The best order of 6 unequal line charges in a linear harmonic trap

6 classical particles move on the x axis: 4 of kind A (charge q = 1, trap energy 0.5x² − 0.5x) and 2 of kind B (charge q = 3, trap energy 1.5x² + 0.3x). A pair at distance r adds −qq′ ln r. Find the order in the ground state, and enclose its energy E₀.

Bounds, including the cost of other orders, are rounded outwards (lower ones down, upper ones up), and the closest rival's energy down and its slack up. Percentages come from the printed bounds.

In a fixed order each pair energy is convex in x′ − x, so it lies above its tangent at trial positions, a constant force qq′/r. The particles then decouple. With G the net force on one from the others and the linear term, minimizing kx²/2 − Gx, where k = q, gives E ≥ E_trial − Σ (kx − G)²/(2k) for that whole order. Take BBAAAA at −2.4, −0.3, 1.1, 2, 2.8, 3.7. For each later particle, a row gives the distance, the pair energy and the force on that particle.
B₁ | 2.1, −6.677, 4.286 | 3.5, −3.758, 0.857 | 4.4, −4.445, 0.682 | 5.2, −4.946, 0.577 | 6.1, −5.425, 0.492
B₂ | 1.4, −1.009, 2.143 | 2.3, −2.499, 1.304 | 3.1, −3.394, 0.968 | 4, −4.159, 0.75
A₃ | 0.9, 0.105, 1.111 | 1.7, −0.531, 0.588 | 2.6, −0.956, 0.385
A₄ | 0.8, 0.223, 1.25 | 1.7, −0.531, 0.588
A₅ | 0.9, 0.105, 1.111
particle | G | kx | slack
B₁ | −7.194 | −7.2 | 6.0×10⁻⁶
B₂ | −1.179 | −0.9 | 0.013
A₃ | 1.416 | 1.1 | 0.050
A₄ | 1.759 | 2 | 0.029
A₅ | 2.772 | 2.8 | 0.00039
A₆ | 3.826 | 3.7 | 0.0079
The rows' pair energies sum to −25.251 − 11.061 − 1.382 − 0.308 + 0.105, and the trap adds 16.535. The minimum for BBAAAA is therefore in [−21.47, −21.36].

trial for BBAAAA | lower | upper | gap/(Σ_pairs qq′)
equal spacing 1.2 from −1.9, matched to the equilibrium | −30 | −18 | 31%
equilibrium rounded to 0.1 | −21.47 | −21.36 | 0.28%
equilibrium rounded to 0.01 | −21.37991 | −21.37965 | 0.00067%
equilibrium rounded to 0.001 | −21.3797413 | −21.3797375 | 9.7×10⁻⁶%
Here Σ_pairs qq′ = 39.

The closest rival, BABAAA, taken at −2.4, −0.9, 0.4, 1.9, 2.7, 3.7, has the unbalanced forces −0.092, 0.24, −0.191, −0.151, 0.22, −0.026, so it can't go below its energy less its slack, −20.177 − 0.073 = −20.25. Certifying all 15 orders at their equilibria, in interval arithmetic, took 0.02 s.
rank | order | spacings | E, at least
1 | BBAAAA | 2.08, 1.48, 0.81, 0.83, 0.94 | −21.3797386
2 | BABAAA | 1.55, 1.24, 1.49, 0.87, 0.96 | −20.20
3 | ABBAAA | 1.41, 1.97, 1.51, 0.87, 0.96 | −19.11
4 | BAABAA | 1.54, 0.78, 1.18, 1.57, 1.00 | −18.90
5 | ABABAA | 1.41, 1.46, 1.22, 1.58, 1.00 | −17.84
6 | BAAABA | 1.53, 0.76, 0.73, 1.17, 1.76 | −17.48
7 | AABBAA | 0.91, 1.24, 1.92, 1.60, 1.01 | −16.70
8 | ABAABA | 1.41, 1.44, 0.76, 1.19, 1.76 | −16.42
9 | BAAAAB | 1.53, 0.76, 0.72, 0.72, 1.20 | −15.83
10 | AABABA | 0.91, 1.24, 1.41, 1.23, 1.78 | −15.30
11 | ABAAAB | 1.41, 1.44, 0.75, 0.73, 1.21 | −14.77
12 | AAABBA | 0.90, 0.78, 1.17, 1.92, 1.80 | −14.12
13 | AABAAB | 0.91, 1.24, 1.40, 0.77, 1.23 | −13.66
14 | AAABAB | 0.90, 0.78, 1.16, 1.40, 1.27 | −12.51
15 | AAAABB | 0.89, 0.77, 0.72, 1.13, 1.96 | −11.28
The first equilibrium's energy is at most −21.3797385. So −21.3797386 ≤ E₀ ≤ −21.3797385, and the ground state is BBAAAA. Any other order costs at least 1.1 more, about 2.8% of Σ_pairs qq′.